Ground-state phase diagram of the Ising model on the checkerboard lattice

The infinite checkerboard lattice consists of the integer points (x, y) with x + y odd, with metric R² = x² + y². Only symmetries that also keep the grid of points with x and y both even count. Each site has a spin σ = ±1, and H = Σ J σᵢσⱼ + Σ Y σᵢσⱼσₖσₗ, counting each pair once, with couplings labelled by symmetry class. Y acts on every image of the square (1,0), (0,1), (2,1), (1,2) (1/2 per site).

class | R² | example | pairs per site
1 | 2 | (1,0) to (0,1) | 2
2 | 4 | (−1,0) to (1,0) | 1
2′ | 4 | (0,1) to (2,1) | 1

Bound the ground-state energy per site, E₀, for all real J₁, J₂, J₂′ and Y.

With spatial averages C = ⟨σᵢσⱼ⟩ and U = ⟨σᵢσⱼσₖσₗ⟩, the energy per site is E = 2J₁C₁ + J₂C₂ + J₂′C₂′ + (1/2)YU. An inequality that holds in every state of a small cluster can be averaged over all the cluster's symmetry images. That makes it a linear constraint on these moments in any configuration, periodic or not. Below, a, b, c, … are the values on a cluster's sites, in order, and brackets give the classes of their pairs.

On the right triangle a (−1,0), b (1,0), c (0,1) [ac, bc in class 1; ab in 2], ⟨(a+b−c)²⟩ = 3 − 4C₁ + 2C₂ ≥ 1, as the sum is odd, so L₁ = 1 − 2C₁ + C₂ ≥ 0.
On the sites of L₁, (a+b+c)² ≥ 1 gives L₂ = 1 + 2C₁ + C₂ ≥ 0.
On the square a (1,0), b (0,1), c (2,1), d (1,2), add these lines, whose means follow the arrows:
  −(ad + bc) → −2C₂′
  abcd → U
Over 2⁴ states the least sum is −1, so L₃ = 1 − 2C₂′ + U ≥ 0.
On the square a (1,0), b (0,1), c (2,1), d (1,2) [ab, ac, bd, cd in 1; ad, bc in 2′; abcd in U], ⟨(1−a)(1+b)(1+c)(1−d) + (1+a)(1−b)(1−c)(1+d)⟩ = 2 − 8C₁ + 4C₂′ + 2U, so L₄ = 1 − 4C₁ + 2C₂′ + U ≥ 0.
On the sites of L₄, ⟨(1−a)(1−b)(1−c)(1−d) + (1+a)(1+b)(1+c)(1+d)⟩ = 2 + 8C₁ + 4C₂′ + 2U, so L₅ = 1 + 4C₁ + 2C₂′ + U ≥ 0.

These, with the obvious 1 − C₂ ≥ 0 and 1 − U ≥ 0, enclose a polytope with 7 vertices. As E is linear, its least value at a vertex bounds E₀ from below.

vertex | k with Lₖ = 0 | C₁ | C₂ | C₂′ | U | E
I | 1, 3, 4 | 1 | 1 | 1 | 1 | (4J₁ + 2J₂ + 2J₂′ + Y)/2
II | 2, 3, 5 | −1 | 1 | 1 | 1 | (2J₂ + 2J₂′ + Y − 4J₁)/2
III | 3, 4, 5 | 0 | 1 | 0 | −1 | (2J₂ − Y)/2
IV | 1, 2, 4, 5 | 0 | −1 | −1 | 1 | (Y − 2J₂ − 2J₂′)/2
V | 4, 5 | 0 | 1 | −1 | 1 | (2J₂ − 2J₂′ + Y)/2
VI | 1, 2, 3 | 0 | −1 | 1 | 1 | (2J₂′ + Y − 2J₂)/2
VII | 1, 2, 3, 4, 5 | 0 | −1 | 0 | −1 | (−2J₂ − Y)/2

Periodic structures realize these:
I: σ = +1 everywhere.
II: σ = −1 only where x ≡ 1 mod 2 (2-site cell).
III: σ = +1 only where y ≡ 0 mod 4 (4-site cell).
IV: σ = −1 only where x − y ≡ 1 mod 4 (4-site √2×√2 cell).
V: σ = −1 only at (1,0), (3,0), (0,1), (0,3), with periods (4,0), (0,4) (8-site 2×2 cell).
VI: σ = −1 only at (1,0), (0,1), (2,1), (1,2), with periods (4,0), (0,4) (8-site 2×2 cell).
VII: σ = −1 only at (1,0), (0,1), (2,1), (3,2), with periods (4,0), (0,4) (8-site 2×2 cell).

As all 7 are realized, the bound is always exact. A realized vertex is a ground state wherever no adjacent vertex (in brackets) is lower, for example:
V: J₁ + J₂′ ≥ 0 (I), J₂′ ≥ J₁ (II), J₂′ ≥ Y (III), J₂ ≤ 0 (IV).
VI: J₁ + J₂ ≥ 0 (I), J₂ ≥ J₁ (II), J₂′ ≤ 0 (IV), J₂′ + Y ≤ 0 (VII).
VII: 2J₁ + 2J₂ + J₂′ + Y ≥ 0 (I), 2J₂ + J₂′ + Y ≥ 2J₁ (II), J₂ ≥ 0 (III), Y ≥ J₂′ (IV), J₂′ + Y ≥ 0 (VI).

The last table starts from the box in which each moment has its own range, and admits the Lₖ by cluster size. It counts the region's vertices and those that a structure realizes. The searches whose results were kept took 0.4 s.

inequalities | vertices | realized | relative volume
none | 16 | 2 | 8.00
up to 3 sites | 12 | 4 | 4.00
up to 4 sites | 7 | 7 | 1.00